Magnetization steps of spins 1 on a square prism with all its sides capped

All 12 sites have spin s = 1. H = Σ J Sᵢ·Sⱼ over 28 bonds:
J = 1 on 1–2, 1–4, 1–5, 1–9, 1–12, 2–3, 2–6, 2–9, 2–10, 3–4, 3–7, 3–10, 3–11, 4–8, 4–11, 4–12, 5–6, 5–8, 5–9, 5–12, 6–7, 6–9, 6–10, 7–8, 7–10, 7–11, 8–11, 8–12
Bound the lowest energy E(S) of each total spin. With M the total Sᶻ, which M are provably the ground state's in H − hM?

Bounds on E(S) are rounded outwards (lower ones down, upper ones up). Gaps, steps and percentages come from the printed numbers.

The polarized state has E(12) = 28×1 = 28. A magnon Σ uᵢS⁻ᵢ lowers this by ε if εuᵢ = Σⱼ J sⱼ(uᵢ − uⱼ). Here Σⱼ J sⱼ is 5 on {1…8} and 4 on {9,10,11,12}, which leads to ε(ε − 2)²(ε − 4)²(ε − 6)⁶(ε − 8) = 0. The largest ε is 8. With each spin split into 2s spins 1/2, magnons are bosons whose hard cores and SᶻSᶻ repulsion (J > 0) only raise the energy, so E(12 − k) ≥ 28 − 8k, and ε is the saturation field. A mode with this ε has u = 1 on {1,3,6,8} and −1 on {2,4,5,7}, and 0 elsewhere.

For S = 4, split H − 2M into solvable pieces and their symmetry images, whose minima add up to a lower bound. S(A) sums the spins on the sites A, and a ⊗ b → c gives the sizes of two spins and of their sum. M′ is a piece's own M:
  (1/6) S₁·S(2,4,5) is least at 1 ⊗ 3 → 2: (1/6)×(−4) = −2/3 [8 images]
  (1/3) S(1,2,9)² − (2/3)M′ is least at spin 0: (1/3)×0 − (2/3)×0 = 0 [8 images]
  (1/6) S(1,5,9)² − (1/3)M′ is least at spin 0: (1/6)×0 − (1/3)×0 = 0 [8 images]
Bonds in several pieces get their full J: 2/3 + 2×1/6 = 1 on 1–2; 2×1/3 + 2×1/6 = 1 on 1–5; 2/3 + 1/3 = 1 on 1–9 (and bonds equivalent by symmetry). The pieces' fields total 2×2/3 + 2×1/3 = 2 on every site. Subtract the squares' s(s+1) terms, 24. The sum is −8×2/3 − 24 = −88/3, so at M = S, E(S) ≥ −88/3 + 2S.

A moment bound minimizes ⟨H⟩ requiring only ⟨O†O⟩ ≥ 0 for spin polynomials O of a given degree (at degree 3, scalars and vectors on connected sites), and that S² acts as S(S+1) in the moments used. From degree 2 it also uses two facts about a sector's lowest state: ⟨[H, Sᵢ·Sⱼ×Sₖ]⟩ = 0, and ⟨[O, [H, O]]⟩ ≥ 0 for O = Σ c Sᵢ·Sⱼ. At S = 4 the sizes are 9 (<0.1 s), 189 (0.2 s) and 1715 (4 s) moments. Certified bounds on E(S), with the pieces retuned for each S:
S | multiplets | magnons ≥ | pieces ≥ | degree 1 ≥ | degree 2 ≥ | degree 3 ≥ | trial ≤
11 | 11 | 20.000 | 20.000 | 5.251 | 19.846 | 19.999 | 20.000
10 | 66 | 12.000 | 12.000 | −1.583 | 12.448 | 12.662 | 12.670
9 | 274 | 4.000 | 4.500 | −7.667 | 5.792 | 6.035 | 6.056
8 | 869 | −4.000 | −3.000 | −13.001 | −0.114 | 0.138 | 0.172
7 | 2211 | −12.000 | −8.000 | −17.584 | −5.269 | −5.022 | −4.973
6 | 4642 | −20.000 | −13.000 | −21.416 | −9.674 | −9.443 | −9.377
5 | 8162 | −28.000 | −17.334 | −24.496 | −13.330 | −13.131 | −13.045
4 | 12,078 | −36.000 | −21.334 | −26.825 | −16.232 | −16.080 | −16.011
3 | 14,938 | −44.000 | −23.334 | −28.399 | −18.237 | −17.946 | −17.764
2 | 15,026 | −52.000 | −25.334 | −29.215 | −19.450 | −19.103 | −18.927
1 | 11,298 | −60.000 | −27.334 | −29.251 | −19.945 | −19.571 | −19.383
0 | 4213 | −68.000 | −29.334 | −28.001 | −19.821 | −19.394 | −19.181

Relative to the spectrum's width, about 28 + 19.383 = 47.383, the worst gaps to the trial energies are 103% for magnons (at S = 0), 21% for pieces (at S = 0), 31% for degree 1 (at S = 11), 1.4% for degree 2 (at S = 0) and 0.45% for degree 3 (at S = 0).

M = S is lowest wherever its trial energy − hS is below the lower bound − hS′ of every other spin S′. That proves these steps below saturation:
  M = 1 between h = −19.383 + 19.394 = 0.011 and −19.103 + 19.383 = 0.28
  M = 2 between h = −18.927 + 19.571 = 0.644 and −17.946 + 18.927 = 0.981
  M = 3 between h = −17.764 + 19.103 = 1.339 and −16.08 + 17.764 = 1.684
  M = 4 between h = −16.011 + 17.946 = 1.935 and −13.131 + 16.011 = 2.88
  M = 5 between h = −13.045 + 16.08 = 3.035 and −9.443 + 13.045 = 3.602
  M = 6 between h = −9.377 + 13.131 = 3.754 and −5.022 + 9.377 = 4.355
  M = 7 between h = −4.973 + 9.443 = 4.47 and 0.138 + 4.973 = 5.111
  M = 8 between h = 0.172 + 5.022 = 5.194 and 6.035 − 0.172 = 5.863
  M = 9 between h = 6.056 − 0.138 = 5.918 and 12.662 − 6.056 = 6.606
  M = 10 between h = 12.67 − 6.035 = 6.635 and 20 − 12.67 = 7.33
  M = 11 between h = 20 − 12.662 = 7.338 and 28 − 20 = 8
The widest of these, at 1/3 of the full M, spans 12% of the saturation field. The table leaves M = 0 undecided.